Weighted clusters for the transverse-field Ising antiferromagnet on the martini lattice with centred triangles, J = (1, 1, 1), h = 0.5

Spins 1/2 with Pauli matrices X, Y, Z sit on the infinite martini lattice with centred triangles. Its 2D cell has five sites (A1 to A3, B, C), and B(0,−1) is B shifted by (0,−1) cells. Each cell's nine bonds form three symmetry classes:
class 1, J₁ = 1: A1–A2, A1–A3, A2–A3 (making triangles)
class 2, J₂ = 1: A1–B(0,−1), A2–B, A3–B(−1,0) (making three-arm stars)
class 3, J₃ = 1: A1–C, A2–C, A3–C (spokes, making three-arm stars)
H = Σ J ZᵢZⱼ − h Σ Xᵢ counts each bond once, with h = 0.5. Bound the ground-state energy per site, e.

Bounds are rounded outwards (lower ones down, upper ones up). Unless stated otherwise, gaps and percentages come from the printed numbers.

Let z₁, z₂, z₃ be the means of ⟨ZZ⟩ over each class and x(A), x(B), x(C) those of ⟨X⟩ over each letter's sites. Then e = 0.6 z₁ + 0.6 z₂ + 0.6 z₃ − 0.3 x(A) − 0.1 x(B) − 0.1 x(C). A site's X term anticommutes with its half of its bonds, of norm 2 at an A site, 1.5 at a B site and 1.5 at a C site. Their squares add, so e ≥ −(3/5)√(0.5² + 2²) − (1/5)√(0.5² + 1.5²) − (1/5)√(0.5² + 1.5²) ≥ −1.8694.

Any state bounds e from above. These repeat a unit along the given cell vectors, perhaps with commuting or disjoint gates on top, so that interval arithmetic can evaluate them on the infinite lattice.
optimized unit | repeated by | e ≤
ten unentangled spins | (1,0) (1,−2) | −1.0699
ten spins with 18 commuting gates exp(−iθSᶻSᶻ), one a bond, in local axes | (1,0) (1,−2) | −1.0733
one 15-site cluster | (1,1) (1,−2) | −1.0733
one 15-site cluster joined by three 4-site gates | (1,1) (1,−2) | −1.0734

For Anderson's cluster bound, spread one cell's total couplings, 3 for z₁, 3 for z₂, 3 for z₃, −1.5 for x(A), −0.5 for x(B) and −0.5 for x(C), over the matching terms in a cluster, to make an operator W. Averaged over its symmetry copies, ⟨W⟩ = 5e in the ground state, so e ≥ λ/5 for its lowest eigenvalue λ. The weights can be tuned, and other terms added with weights that cancel over equivalent places, since neither changes that average. These are five of 35 clusters tried with tuned weights, each the best trade-off of bound and simplicity in its size range, except IV, picked as a weaker contrast:
I, C with its three neighbours and three further sites: C, A1, A2, A3, B, B(−1,0), B(0,−1)
II, A1 with its four neighbours and four further sites: A1, C, B(0,−1), A2, A3, A2(0,−1), A3(1,−1), B, B(−1,0)
III, A1 with its four neighbours and six further sites: A1, C, B(0,−1), A2, A3, A2(0,−1), A3(1,−1), B, B(−1,0), A2(−1,0), A3(1,0)
IV, a 9-site ring with two of its nine neighbours: A1, A3, B(−1,0), A2(−1,0), A1(−1,0), B(−1,−1), A3(0,−1), A2(0,−1), B(0,−1), C(−1,0), C(0,−1)
V, C with its three neighbours and nine further sites: C, A1, A2, A3, B, B(−1,0), B(0,−1), A1(0,1), A2(−1,0), A2(0,−1), A3(1,0), A1(−1,1), A3(1,−1)

The table has certified lower bounds on e, with the number of free weights in brackets. The gap is from a row's best bound to the best trial state's energy, relative to that energy's magnitude, 1.0734.
cluster | sites | bonds by class | equal weights | tuned weights | added pair terms | added three-site terms | gap | seconds
I | 7 | 3+3+3 | −1.0900 | none free | none free | none free | 1.5% | 0.1
II | 9 | 3+5+3 | −1.0945 | −1.0799 (7) | −1.0754 (30) | −1.0750 (120) | 0.15% | 9
III | 11 | 3+7+3 | −1.0921 | −1.0779 (9) | −1.0753 (52) | not run | 0.18% | 6
IV | 11 | 3+6+4 | −1.2358 | −1.2080 (7) | −1.2058 (51) | not run | 12% | 3
V | 13 | 3+9+3 | −1.0922 | −1.0765 (2) | −1.0752 (7) | not run | 0.17% | 20
On II, tuned weights close 69% of the gap from −1.0945, added pair terms 21% and added three-site terms 1.9%. The 9 sites of II beat the 11 of IV by 0.1308.

Number the sites of II from 1 to 9. Each row's terms share its weight evenly.
for | terms | equal weight | mean in a ground state of that W | tuned weight
z₁ | 1–4, 1–5 | 2 | −0.411 | 2
z₁ | 4–5 | 1 | −0.138 | 1
z₂ | 1–3 | 0.6 | −0.952 | 1.4
z₂ | 3–6, 3–7 | 1.2 | −0.880 | 0.9
z₂ | 4–8, 5–9 | 1.2 | −0.891 | 0.7
z₃ | 1–2 | 1 | −0.122 | 1
z₃ | 2–4, 2–5 | 2 | −0.352 | 2
x(A) | 1 | −0.3 | 0.243 | −0.7
x(A) | 4, 5 | −0.6 | 0.317 | −0.6
x(A) | 6, 7 | −0.6 | 0.466 | −0.2
x(B) | 3 | −1/6 | 0.144 | −0.5
x(B) | 8, 9 | −1/3 | 0.423 | 0
x(C) | 2 | −0.5 | 0.563 | −0.5
Equal weights let z₁ be −0.411 on 1–4 but −0.138 on the equivalent 4–5. Tuning gives these two terms the weights 1.0 and 1.0, and both means become −0.314 in a mixture of the tuned W's lowest states. With these rounded weights, interval Cholesky factorization proves W ≥ −5.4015, so e ≥ −1.0803. The table's −1.0799 comes from a separate certificate, with the weights tuned to seven decimals.

That optimum still tells apart operators that the lattice makes equivalent. Added terms equalize the sets (a) and (b) in turn, each the best of up to four tried, using three of the 23 further free weights.
set | added terms | mean just before its turn | weight
(a) | Y₁Y₃ | 0.081 | 0.051
(a) | Y₃Y₆, Y₃Y₇ | 0.055 | −0.13
(a) | Y₄Y₈, Y₅Y₉ | 0.274 | 0.079
(b) | Y₁Y₂ | 0.104 | −0.098
(b) | Y₂Y₄, Y₂Y₅ | 0.136 | 0.098
The 13 earlier weights are now 2.008, 0.992, 1.792, 0.306, 0.902, 1.002, 1.998, −0.746, −0.699, −0.055, −0.364, −0.136, −0.5. With this rounding, W ≥ −5.3830, so e ≥ −1.0766, a gain of 0.0037. With unrounded weights, the two steps bring 91% and 9% of the gain. The table's −1.0754 comes from a separate certificate, with all 30 free weights tuned to seven decimals.

The best lower bound is the table's entry for II with added three-site terms, whose certificate isn't printed. So −1.0750 ≤ e ≤ −1.0734. Diagonalizing 10 sites with periods (1,0) (1,−2) gives an uncertified −1.0735.

Retuning cluster III, without added terms, at other values of h gives these bounds, beside some of its uncertified means:
h | e ≥ | x(A) | x(B) | x(C)
0.1 | −1.0029 | 0.05 | 0.03 | 0.10
0.3 | −1.0265 | 0.16 | 0.11 | 0.31
0.7 | −1.1624 | 0.47 | 0.37 | 0.73
0.9 | −1.2782 | 0.62 | 0.53 | 0.84
1.3 | −1.5741 | 0.80 | 0.74 | 0.92
Used as a trial state at another h, the original ground state has energy e + (−0.6 x(A) − 0.2 x(B) − 0.2 x(C))(h − 0.5), which can't be below that row's bound. Since e ≤ −1.0734, h = 0.7 gives 0.6 x(A) + 0.2 x(B) + 0.2 x(C) ≤ (−1.1624 + 1.0734)/(−0.2) ≤ 0.445 and h = 0.3 gives 0.6 x(A) + 0.2 x(B) + 0.2 x(C) ≥ (−1.0265 + 1.0734)/0.2 ≥ 0.234.